Weighted clusters for the spin-1/2 XXZ model in a field on the triangle-decorated square-octagon lattice, J = (1, 1, 1, 1), Δ = 2, h = 0.8

Spins 1/2 sit on the infinite square-octagon lattice with an extra site joined to both ends of every bond. Its 2D cell has ten sites (A1 to A4, B1 to B4, C1, C2), and A4(0,−1) is A4 shifted by (0,−1) cells. Each cell's 18 bonds form four symmetry classes:
class 1, J₁ = 1: A1–A2, A1–A3, A2–A4, A3–A4 (original bonds, making squares)
class 2, J₂ = 1: A1–B1, A1–B4, A2–B1, A2–B3, A3–B2, A3–B4, A4–B2, A4–B3 (making octagons)
class 3, J₃ = 1: A1–A4(0,−1), A2–A3(−1,0) (original bonds, making dimers)
class 4, J₄ = 1: A1–C1, A2–C2, A3–C2(1,0), A4–C1(0,1) (making three-site paths)
H = Σ J (SˣᵢSˣⱼ + SʸᵢSʸⱼ + Δ SᶻᵢSᶻⱼ) − h Σ Sᶻᵢ counts each bond once, with Δ = 2, h = 0.8 and ħ = 1. Bound the ground-state energy per site, e.

Bounds are rounded outwards (lower ones down, upper ones up), and the levels in the term-by-term sum down. Unless stated otherwise, gaps and percentages come from the printed numbers.

Let t₁, t₂, t₃, t₄ be the means of ⟨SˣSˣ + SʸSʸ⟩ over each class, z₁, z₂, z₃, z₄ those of ⟨SᶻSᶻ⟩ over each class and m(A), m(B), m(C) those of ⟨Sᶻ⟩ over each letter's sites. Then e = 0.4 t₁ + 0.8 t₂ + 0.2 t₃ + 0.4 t₄ + 0.8 z₁ + 1.6 z₂ + 0.4 z₃ + 0.8 z₄ − 0.32 m(A) − 0.32 m(B) − 0.16 m(C). Let each bond take the field (2/15)|J| from an A site, 0.4 |J| from a B site and 0.4 |J| from a C site. One bond splits by its total Sᶻ, with levels −1, 0, 11/30, 19/30 in classes 1 and 3; −0.5 ± √(0.5² + (2/15)²), 7/30, 23/30 in classes 2 and 4. Term by term, e ≥ −(3/5) × 1 − (6/5) × 1.0175 = −1.8210.

Any state bounds e from above. These repeat a unit along the given cell vectors, perhaps with commuting or disjoint gates on top, so that interval arithmetic can evaluate them on the infinite lattice.
optimized unit | repeated by | e ≤
20 unentangled spins | (1,1) (1,−1) | −0.5409
20 spins with 36 commuting gates exp(−iθSᶻSᶻ), one a bond, in local axes | (1,1) (1,−1) | −0.6058
one 10-site cluster | (1,0) (0,1) | −0.6158
two 10-site clusters joined by four 4-site gates | (1,1) (1,−1) | −0.6277

For Anderson's cluster bound, spread one cell's total couplings, 4 for t₁, 8 for t₂, 2 for t₃, 4 for t₄, 8 for z₁, 16 for z₂, 4 for z₃, 8 for z₄, −3.2 for m(A), −3.2 for m(B) and −1.6 for m(C), over the matching terms in a cluster, to make an operator W. Averaged over its symmetry copies, ⟨W⟩ = 10e in the ground state, so e ≥ λ/10 for its lowest eigenvalue λ. The weights can be tuned, and other terms added with weights that cancel over equivalent places, since neither changes that average. These are five of 38 clusters tried with tuned weights, each the best trade-off of bound and simplicity in its size range, except IV, picked as a weaker contrast:
I, A1 with its six neighbours: A1, A4(0,−1), C1, A2, A3, B1, B4
II, A1 with its six neighbours and two further sites: A1, A4(0,−1), C1, A2, A3, B1, B4, A2(0,−1), A3(0,−1)
III, B1 with its two neighbours and nine further sites: B1, A1, A2, A3, A4, B2, B3, B4, C1, C2, A3(−1,0), A4(0,−1)
IV, a class-1 square with eight of its twelve neighbours: A1, A2, A4, A3, C2, B1, B3, A3(−1,0), B2, B4, C2(1,0), A2(1,0)
V, A1 with its six neighbours and seven further sites: A1, A4(0,−1), C1, A2, A3, A4, B1, B4, B2, B3, C2, C2(1,0), A2(1,0), A3(−1,0)

The table has certified lower bounds on e, with the number of free weights in brackets. The gap is from a row's best bound to the best trial state's energy, relative to that energy's magnitude, 0.6277.
cluster | sites | bonds by class | equal weights | tuned weights | added pair terms | added three-site terms | gap | seconds
I | 7 | 2+4+1+2 | −0.7148 | −0.6801 (6) | none free | −0.6801 (8) | 8.3% | 0.5
II | 9 | 4+4+1+2 | −0.8783 | −0.6739 (9) | −0.6718 (15) | −0.6659 (52) | 6.1% | 2
III | 12 | 4+8+2+4 | −0.6893 | −0.6602 (16) | −0.6573 (38) | not run | 4.7% | 4
IV | 12 | 4+8+2+4 | −0.6913 | −0.6642 (6) | −0.6611 (12) | −0.6585 (41) | 4.9% | 7
V | 14 | 4+8+3+6 | −0.6897 | −0.6564 (22) | −0.6541 (64) | not run | 4.2% | 29
On V, tuned weights close 54% of the gap from −0.6897 and added pair terms 3.7%.

Number the sites of IV from 1 to 12. Each row's terms share its weight evenly.
for | terms | equal weight | mean in a ground state of that W | tuned weight
t₁ | 1–2, 1–4, 2–3, 3–4 | 4 | −0.060 | 4
t₂ | 1–6, 1–10, 3–7, 3–9 | 4 | −0.270 | 3.379
t₂ | 2–6, 2–7, 4–9, 4–10 | 4 | −0.040 | 4.621
t₃ | 2–8, 4–12 | 2 | −0.395 | 2
t₄ | 2–5, 4–11 | 2 | −0.090 | 2.261
t₄ | 5–8, 11–12 | 2 | 0.038 | 1.739
z₁ | 1–2, 1–4, 2–3, 3–4 | 8 | 0.014 | 8
z₂ | 1–6, 1–10, 3–7, 3–9 | 8 | −0.167 | 6.09
z₂ | 2–6, 2–7, 4–9, 4–10 | 8 | −0.081 | 9.91
z₃ | 2–8, 4–12 | 4 | −0.213 | 4
z₄ | 2–5, 4–11 | 4 | −0.105 | 5.447
z₄ | 5–8, 11–12 | 4 | 0.085 | 2.553
m(A) | 1, 3 | −16/15 | −0.223 | −0.547
m(A) | 2, 4 | −16/15 | −0.202 | −2.745
m(A) | 8, 12 | −16/15 | 0.186 | 0.092
m(B) | 6, 7, 9, 10 | −3.2 | 0.378 | −3.2
m(C) | 5, 11 | −1.6 | 0.483 | −1.6
Equal weights let t₂ be −0.270 on 1–6 but −0.040 on the equivalent 2–6. Tuning gives these two terms the weights 0.84 and 1.2, and both means become −0.083 in a mixture of the tuned W's lowest states. For total Sᶻ = −1, 0, 1, 2, 3, W's lowest levels are −5.9280, −6.5702, −6.6417, −6.6416, −6.5786, and no other sector goes below the least of them. With these rounded weights, interval Cholesky factorization proves W ≥ −6.6417, so e ≥ −0.6642.

That optimum still tells apart operators that the lattice makes equivalent. Added terms equalize the sets (a), (b) and (c) in turn, each the best of up to four tried, using three of the six further free weights.
set | added terms | mean just before its turn | weight
(a) | SˣSˣ + SʸSʸ on 1–3 | 0.143 | 0.46
(a) | SˣSˣ + SʸSʸ on 2–4 | 0.071 | −0.46
(b) | Sᶻ₁Sᶻ₃ | 0.115 | 0.33
(b) | Sᶻ₂Sᶻ₄ | 0.050 | −0.33
(c) | SˣSˣ + SʸSʸ on 1–7, 1–9, 3–6, 3–10 | 0.014 | 0.36
(c) | SˣSˣ + SʸSʸ on 2–9, 2–10, 4–6, 4–7 | −0.007 | −0.36
The 17 earlier weights are now 4, 3.28, 4.72, 2, 2.3, 1.7, 8, 5.95, 10.05, 4, 5.24, 2.76, −0.42, −2.74, −0.04, −3.2, −1.6. With this rounding, W ≥ −6.6142, so e ≥ −0.6615, a gain of 0.0027. With unrounded weights, the three steps bring 50.7%, 36.7% and 12.6% of the gain. The table's −0.6611 comes from a separate certificate, with all twelve free weights tuned to seven decimals.

The best lower bound is the table's entry for V with added pair terms, whose certificate isn't printed. So −0.6541 ≤ e ≤ −0.6277, which is 0.0868 to 0.1132 below the unentangled state's −0.5409. Diagonalizing 10 sites with periods (1,0) (0,1) gives an uncertified −0.6283.
uncertified mean | optimum of cluster V | best trial state | difference × coefficient in e
t₁ | −0.1567 | −0.1399 | 0.0067
t₂ | −0.1017 | −0.1127 | −0.0088
t₃ | −0.2019 | −0.1316 | 0.0141
t₄ | −0.0917 | −0.1107 | −0.0076
z₁ | −0.0584 | −0.0209 | 0.0300
z₂ | −0.0821 | −0.0988 | −0.0267
z₃ | −0.0642 | −0.0165 | 0.0191
z₄ | −0.0795 | −0.0985 | −0.0152
m(A) | −0.1441 | −0.1824 | 0.0123
m(B) | 0.4400 | 0.4343 | 0.0018
m(C) | 0.4430 | 0.4394 | 0.0006
The last column adds up to 0.0263, which differs from cluster V's gap of 0.0264 owing to rounding.

Retuning cluster III, without added terms, at other values of h gives these bounds, beside some of its uncertified means:
h | e ≥ | m(A) | m(B) | m(C)
0.2 | −0.5700 | −0.15 | 0.28 | 0.28
0.4 | −0.5929 | −0.16 | 0.32 | 0.33
0.6 | −0.6220 | −0.17 | 0.40 | 0.40
1 | −0.7048 | −0.10 | 0.47 | 0.47
1.2 | −0.7559 | −0.06 | 0.48 | 0.48
1.6 | −0.8669 | −0.01 | 0.48 | 0.49
Used as a trial state at another h, the original ground state has energy e + (−0.4 m(A) − 0.4 m(B) − 0.2 m(C))(h − 0.8), which can't be below that row's bound. Since e ≤ −0.6277, h = 1.6 gives 0.4 m(A) + 0.4 m(B) + 0.2 m(C) ≤ (−0.8669 + 0.6277)/(−0.8) ≤ 0.299 and h = 0.2 gives 0.4 m(A) + 0.4 m(B) + 0.2 m(C) ≥ (−0.5700 + 0.6277)/0.6 ≥ 0.096.